Three proposed lower bounds for masses 3/2, 1 and 1 and charges −1, −1 and 5

In the 3D continuum (ħ = 1), three particles with masses 3/2, 1 and 1 and charges −1, −1 and 5 have
H = p₁²/3 + p₂²/2 + p₃²/2 + 1/r₁₂ − 5/r₁₃ − 5/r₂₃.
E is the bottom of the spectrum at zero total momentum, with no exchange symmetry imposed.
Test these claims.
(a) Give each attracted particle half of p₃²/2, for reduced masses 6/7 and 2/3, and drop the repulsion: E ≥ −(6/7)·5²/2 − (2/3)·5²/2.
(b) With reduced masses 0.6 and 1/2, the cross term p₁·p₂ vanishes for s orbitals and the repulsion is positive, so E ≥ −15/2 − 25/4.
(c) With reduced masses the bare state is exp(−3r₁₃ − 5r₂₃/2), where ⟨r₁₂⟩ ≤ 0.8048. Bazley's projection gives E ≥ −55/4 + min(1/0.8048, 75/16).

Final and intermediate bounds are rounded outwards (lower ones down, upper ones up), with their coefficients rounded in the safe direction and the masses around a fixed centre up. Gaps come from the printed bounds.

1. A trial state. Any state's mean energy bounds E from above. Put r₁₂ = x + y, r₁₃ = x + z, r₂₃ = y + z, with volume r₁₂r₁₃r₂₃ dx dy dz. For the weight exp(−αx − βy − γz), let Π = αβγ. In units of 1/Π³, the overlap (the integral of 1) is 2(α + β + γ)(αβ + αγ + βγ) − 4Π, and the integral of 1/r₁₂ is 2α²β² + (α + β + γ)Π. By parts, ψ = e^(−F) has ⟨p²⟩ = ⟨∇²F⟩/2. Take ψ = exp(−r₁₂/2 − 2r₁₃ − 3r₂₃/2).
ψ² has (α, β, γ) = (5, 4, 7), Π = 140 and overlap 2·16·83 − 4·140 = 2096. 1/r₁₂ gives 2·20² + 2240 = 3040, 1/r₁₃ gives 2·35² + 2240 = 4690 and 1/r₂₃ gives 2·28² + 2240 = 3808.
Then p₁² gives (1/2)·3040 + 2·4690 = 10900, p₂² gives (1/2)·3040 + (3/2)·3808 = 7232 and p₃² gives 2·4690 + (3/2)·3808 = 15092. The kinetic energy is (1/3)·10900 + (1/2)·7232 + (1/2)·15092 = 44386/3 and the net attraction is −3040 + 5·4690 + 5·3808 = 39450.
Multiplying the exponents by λ gives ⟨H⟩ ≤ 7.05885λ² − 18.8215λ. At λ ≈ 1.333, E ≤ −18.8215²/(4·7.05885) ≤ −12.546.

2. A bound that holds. Since p₃² = (p₁ + p₂)² = p₁²/8 − p₂²/7 + (8/7)((7/8)p₁ + p₂)², the kinetic energy is at least that of masses 1.27 and 7/6 around a fixed centre. Without 1/r₁₂ the ground state is exp(−6.35r₁₃ − 35r₂₃/6), at −127/8 − 175/12 = −731/24, and the next level is 175/16 higher. The bare ground state has ⟨r₁₂⟩ = 3/12.7 + 3/(35/3) − (3·6.35² + 7·6.35·(35/6) + 3·(35/6)²)/(2·(731/60)³) ≤ 0.3601, so by Cauchy–Schwarz 1/r₁₂ is at least 1/0.3601 times its projector. That lifts this one state and leaves the next level where it is.
E ≥ −731/24 + min(1/0.3601, 175/16) ≥ −27.682.

3. The claims.
(a) comes to −19.048 (rounded down), and is sound. The two atoms don't commute, but a sum of operators is at least the sum of their minima.
(b) comes to −13.75, which the bounds here don't decide. The argument fails. The term p₁·p₂ takes both signs, and a correlated state can make it negative.
(c) comes to −12.508 (rounded down), and is false: the trial state lies at least 0.038 below it. That state isn't an eigenfunction without repulsion. The term p₁·p₂ takes both signs, and a correlated state can make it negative.

Result: −19.048 ≤ E ≤ −12.546. Relative to the trial state's total binding, 12.546, the gaps are 121% (Bazley) and 51.8% (claim (a)).